Delsarte–Yudin bounds for 27 axes on ℝP² with the double-Gaussian potential exp(−4r²) − 0.5 exp(−12r²)

N = 27 undirected axes in ℝ³ act as classical particles. Two at an angle θ have the distance r = sin θ. The energy E sums exp(−4r²) − 0.5 exp(−12r²) over all 351 pairs, and E₀ is its minimum. Particles may coincide.

Bounds are rounded outwards (lower ones down, upper ones up). Gaps and the slack on the trial come from the printed bounds, and shares of the slack are rounded so that they add up.

Write exp(−4r²) − 0.5 exp(−12r²) as f(t), with t = cos²θ. The zonal polynomials of ℝP² are P₁ = (3t − 1)/2, P₂ = (35t² − 30t + 3)/8, P₃ = (231t³ − 315t² + 105t − 5)/16, P₄ = (6435t⁴ − 12012t³ + 6930t² − 1260t + 35)/128, P₅ = (46189t⁵ − 109395t⁴ + 90090t³ − 30030t² + 3465t − 63)/256, … By the addition theorem, each structure factor S_k = 1 + (2/27) Σ_pairs P_k(t) is a sum of squares. For h = Σ c_k P_k,
E = 364.5 c₀ − 13.5 h(1) + Σ_pairs (f − h) + 13.5 Σ_(k≥1) c_k S_k,
so E₀ ≥ 364.5 c₀ − 13.5 h(1) if h ≤ f and c₁, c₂, … ≥ 0. Numerically f = 0.129 + 0.325 P₁ + 0.156 P₂ + 0.00129 P₃ − 0.0437 P₄ − 0.0354 P₅ − 0.0190 P₆ + … The negative P₄ term rules out h = f.

Linear programs find h, and interval arithmetic proves h ≤ f. The dual optimum (uncertified) gives a particle w partners at each contact point t, and its first negative S_k shows the least degree worth trying next.
degree | t (w) with w ≥ 0.01 | f(t) | lower bound | next S_k ≤ −0.002 (k ≤ 30) | seconds
1 | 0.308 (26) | 0.063 | 21.9 | S₂ = −8.5 | 0.05
2 | 0 (9.9), 0.444 (14.6), 1 (1.5) | 0.018, 0.108, 0.5 | 33.912 | S₃ = −0.80 | 0.03
3 | 0 (9.6), 0.429 (14.7), 1 (1.7) | 0.018, 0.101, 0.5 | 33.926 | S₅ = −1.1 | 0.04
5 | 0.007 (10), 0.437 (14.4), 1 (1.7) | 0.019, 0.105, 0.5 | 34.001 | – | 0.05

The best of 300 descents puts the particles on 10 sites, to within r = 0.02: 7 sites holding 3 and 3 sites holding 2. Between sites t runs from 2×10⁻⁵ to 0.558. Its S_k start 0.0058, 0.030, 0.93, 8.1, 0.64, 0.98. Its verified energy gives 34.001 ≤ E₀ ≤ 34.336. Random positions average 45.22, so the correlation energy (the amount that the upper bound saves) is 10.88. Relative to the correlation energy, the gap is 114% at degree 1, 3.9% at 2, 3.8% at 3 and 3.1% at 5.

A short certificate is exactly
h = 0.11178 + 0.2661 P₁ + 0.1125 P₂ + 0.0041 P₃ + 0.0055 P₅,
with h ≤ f proved on 10 subintervals. It has h(1) = 0.49998 against f(1) = 0.5, so E₀ ≥ 33.994. Its slack on the trial is 0.342. From unrounded values, the S_k supply 48.4% of that, including S₁ (6.2%), S₂ (13.3%), S₃ (15.0%) and S₅ (13.9%). The table shares out the rest, assigning the trial's pairs to the nearest local minimum of f − h.
t | P₁, P₂, P₃, P₅ | f | h | pairs | share of slack
0.007 | −0.49, 0.349, −0.268, −0.157 | 0.01883 | 0.01882 | 137 | 10.2%
0.437 | 0.156, −0.428, 0.0005, −0.073 | 0.10461 | 0.10458 | 190 | 41.2%
1 | 1, 1, 1, 1 | 0.50000 | 0.49998 | 24 | 0.2%

The same h gives E₀ ≥ 0.05589N² − 0.24999N for every N.
N | lower | trial's sites × occupancy | upper
25 | 28.681 | 5×3 + 5×2 | 29.006
26 | 31.281 | 6×3 + 4×2 | 31.594
27 | 33.994 | 7×3 + 3×2 | 34.336
28 | 36.818 | 8×3 + 2×2 | 37.162
29 | 39.753 | 9×3 + 1×2 | 40.119

Must particles come close? If all pairs have r ≥ r₀, h ≤ f is only needed there, and degree 30 gives E ≥ 34.029 for r₀ = 0.02, E ≥ 34.186 for r₀ = 0.05 and E ≥ 34.752 for r₀ = 0.1. The last exceeds the upper bound, so every ground state has a pair with r < 0.1.